Exactly solvable pieces for the spin-1 Heisenberg model on an eight-coordinated trigonal net, J = (1, 1/2, 1/4)

Spins 1 sit on an infinite eight-coordinated trigonal net. Its 3D cell has three sites (A1 to A3), and A1(0,0,1) is A1 shifted by (0,0,1) cells. Each cell's twelve bonds form three symmetry classes:
class 1, J₁ = 1: A1–A1(0,0,1), A2–A2(0,0,1), A3–A3(0,0,1) (making chains)
class 2, J₂ = 1/2: A1–A2(1,1,0), A1–A3, A2–A3(−1,−1,0) (making triangles)
class 3, J₃ = 1/4: A1–A2, A1–A2(1,0,−1), A1–A3(1,0,1), A1–A3(0,−1,−1), A2–A3, A2–A3(0,−1,1) (making separate nets)
H = Σ J Sᵢ·Sⱼ counts each bond once, with ħ = 1. Bound the ground-state energy per site, e.

Decimal bounds are rounded outwards (lower ones down, upper ones up). Gaps and percentages come from the printed numbers.

Let cₖ be the mean of ⟨S·S⟩ over class k. The classes have 1, 1 and 2 bonds per site, so e = c₁ + (1/2)c₂ + (1/2)c₃. An operator inequality on a small piece, averaged over its symmetry copies, constrains c₁, c₂ and c₃ in any state. Minimizing e under such constraints gives a lower bound. A piece's sites are numbered as listed, and a sum of spins shares its letter with its quantum number.

Single bonds allow −2 ≤ c₁, c₂, c₃ ≤ 1, so e ≥ −4, with the optimum c = (−2, −2, −2).

Stars.
(a) On the four-arm star {A1, A2, A1(0,0,1), A1(0,0,−1), A2(1,0,−1)}, K = S₂+S₃+S₄+S₅ and T = S₁+K give S₁·K = (1/2)T(T+1) − (1/2)K(K+1) − 1, with minimum −5 at (K, T) = (4, 3) (next −4 at (3, 2), then −3 at (2, 1)). Its bonds 1–3, 1–4 (class 1) and 1–2, 1–5 (class 3) give 2c₁ + 2c₃ ≥ −5, which the last optimum's −8 violates.
(b) The four-arm star {A1, A3, A1(0,0,1), A1(0,0,−1), A2(1,1,0)} has the levels of (a). Its bonds 1–3, 1–4 (class 1) and 1–2, 1–5 (class 2) give 2c₁ + 2c₂ ≥ −5, which the last optimum's −8 violates.
By (a) and (b), e = (1/4)(2c₁ + 2c₃) + (1/4)(2c₁ + 2c₂) ≥ −5/4 − 5/4 = −5/2, now at c = (−3/2, −1, −1).

Simplices gain nothing, as c = (−3/2, −1, −1) still satisfies both inequalities kept for these pieces: c₂ + 2c₃ ≥ −3, from equal weights on the triangle {A1, A2, A3}; and 3c₂ ≥ −3, from equal weights on the triangle {A1, A3, A2(1,1,0)}.

Complete multipartite pieces gain nothing, as c = (−3/2, −1, −1) still satisfies all 3 inequalities kept for these pieces, which aren't listed here.

Pieces with weighted inner bonds.
(c) On the 5-site piece {A1, A1(0,0,1), A1(0,0,−1), A3, A2(1,1,0)}, K = S₄+S₅, L = S₂+S₃+K and T = S₁+L give 2S₁·L + S₄·S₅ = T(T+1) − L(L+1) + (1/2)K(K+1) − 4, with minimum −9 at (K, L, T) = (1, 3, 2) and (2, 4, 3) (next −8 at (0, 2, 1)). Its bonds 1–2, 1–3 (class 1) and 1–4, 1–5, 4–5 (class 2), counted with their weights, give 4c₁ + 5c₂ ≥ −9, which the last optimum's −11 violates.
(d) The 5-site piece {A1, A1(0,0,1), A1(0,0,−1), A2, A3} has the levels of (c). Its bonds 1–2, 1–3 (class 1), 1–5 (class 2) and 1–4, 4–5 (class 3), counted with their weights, give 4c₁ + 2c₂ + 3c₃ ≥ −9, which the last optimum's −11 violates.
The new optimum also rests on a piece of an earlier kind.
(e) On the two-arm star {A1, A1(0,0,1), A1(0,0,−1)}, K = S₂+S₃ and T = S₁+K give S₁·K = (1/2)T(T+1) − (1/2)K(K+1) − 1, with minimum −3 at (K, T) = (2, 1) (next −2 at (1, 0), then −1 at (1, 1) and (2, 2)). Its two bonds of class 1 give 2c₁ ≥ −3, which the last optimum's −3 just meets.
By (e), (c) and (d), e = (1/10)(2c₁) + (1/30)(4c₁ + 5c₂) + (1/6)(4c₁ + 2c₂ + 3c₃) ≥ −3/10 − 3/10 − 3/2 = −21/10, now at c = (−3/2, −3/5, −3/5).

Trial states give upper bounds.
Point the spins in a plane, with A1 at 0°, A2 at 120°, A3 at 240°, and turn them by 180°, 180° and 180° per cell along the three axes. Then c₁ = cos 180°, c₂ = cos 120° and c₃ = cos 120°, so e ≤ −3/2 = −1.5.
Put A2 down and A1 and A3 up, reversing with each step along the third axis. Then 3 of 3, 2 of 3 and 4 of 6 bonds are antiparallel, so c = (−1, −1/3, −1/3) and e ≤ −4/3 < −1.3333.
On each antiparallel bond of class 1, with i up and j down, now apply exp(−2iθ SˣᵢSʸⱼ), and write s = sin θ, u = cos θ. These gates commute, and a partner of spin S shortens a site's mean spin by u^(2S). Summing 2S over a site's partners gives m = 4. With g = uᵐ⁻¹, a gated bond's ⟨S·S⟩ is multiplied by gᵢgⱼ + s(gᵢ + gⱼ), and any other's by u^(2S) for each partner that its ends don't share:
  c₁ = −u⁶ − 2su³
  c₂ = −(1/3)u⁸
  c₃ = −(1/3)u⁸
At s = 0.21, c ≈ (−1.26597, −0.27831, −0.27831) and e ≤ −1.5442.

Each row keeps the pieces above it, except in the last column. Gaps run from the exact fractions above to the −1.5442 of the gated state, relative to its magnitude.
pieces added | inequalities kept for these pieces (the strongest for each left side) | e ≥ | gap | e ≥ from these and single bonds
single bonds | 6 | −4.0000 | 159% | −4.0000
stars | 18 | −2.5000 | 62% | −2.5000
simplices | 2 | −2.5000 | 62% | −3.0000
complete multipartite pieces | 3 | −2.5000 | 62% | −3.0000
pieces with weighted inner bonds | 98 | −2.1000 | 36% | −2.2000
The last column also rests on:
  2c₁ + 2c₃ ≥ −6, from equal weights on the square {A1, A2(1,0,0), A1(0,0,1), A2(1,0,−1)} (opposite corners first)
  2c₁ + 2c₂ ≥ −6, from equal weights on the square {A1, A3(0,0,1), A3, A1(0,0,1)} (opposite corners first)
  for simplices, e = c₁ + (1/4)(c₂ + 2c₃) + (1/12)(3c₂) ≥ −2 − 3/4 − 1/4 = −3
  for complete multipartite pieces, e = (1/4)(2c₁ + 2c₃) + (1/4)(2c₁ + 2c₂) ≥ −3/2 − 3/2 = −3
  for pieces with weighted inner bonds, e = (1/5)c₁ + (1/30)(4c₁ + 5c₂) + (1/6)(4c₁ + 2c₂ + 3c₃) ≥ −2/5 − 3/10 − 3/2 = −11/5
Of the inequalities kept in all rows together, 112 aren't printed above, as no bound in the table needs them.

So −2.1000 ≤ e ≤ −1.5442. The gated state leaves slack 0.4681 in (e), 2.5446 in (c) and 2.5446 in (d). Multiplied by 1/10, 1/30 and 1/6, that is 8.4%, 15.3% and 76.3% of the gap of 0.5558. With e ≤ −1.5442, single bonds and the lettered inequalities force −1.500 ≤ c₁ ≤ 0.456; c₂ ≤ 0.912; c₃ ≤ 0.512.

Varying J₂ alone also uses:
  4c₁ + c₂ + 4c₃ ≥ −9, from weights 2 (1–2, 1–3, 1–4, 1–5) and 1 (4–5) on the 5-site piece {A1, A1(0,0,1), A1(0,0,−1), A2(1,0,−1), A3(0,−1,−1)}
  6c₂ + 4c₃ ≥ −8, from weights 2 (1–2, 1–3, 1–4, 1–5) and 1 (2–3, 4–5) on the bow tie {A1, A3, A2(1,1,0), A2(1,0,−1), A3(0,−1,−1)}
  4c₁ + 5c₂ + 10c₃ ≥ −15, from weights 2 (1–2, 1–3, 1–4, 1–5, 1–6, 1–7, 1–8, 1–9) and 1 (4–5, 6–7, 8–9) on the 9-site piece {A1, A1(0,0,1), A1(0,0,−1), A2, A3, A2(1,1,0), A3(1,0,1), A2(1,0,−1), A3(0,−1,−1)}
The bound is then a broken line:
J₂ | optimal c | e ≥
0 to 1/8 | (−3/2, 1, −1) | −2 + J₂
1/8 to 5/4 | (−3/2, −3/5, −3/5) | −9/5 − (3/5)J₂
5/4 to 2 | (−13/12, −14/15, −3/5) | −83/60 − (14/15)J₂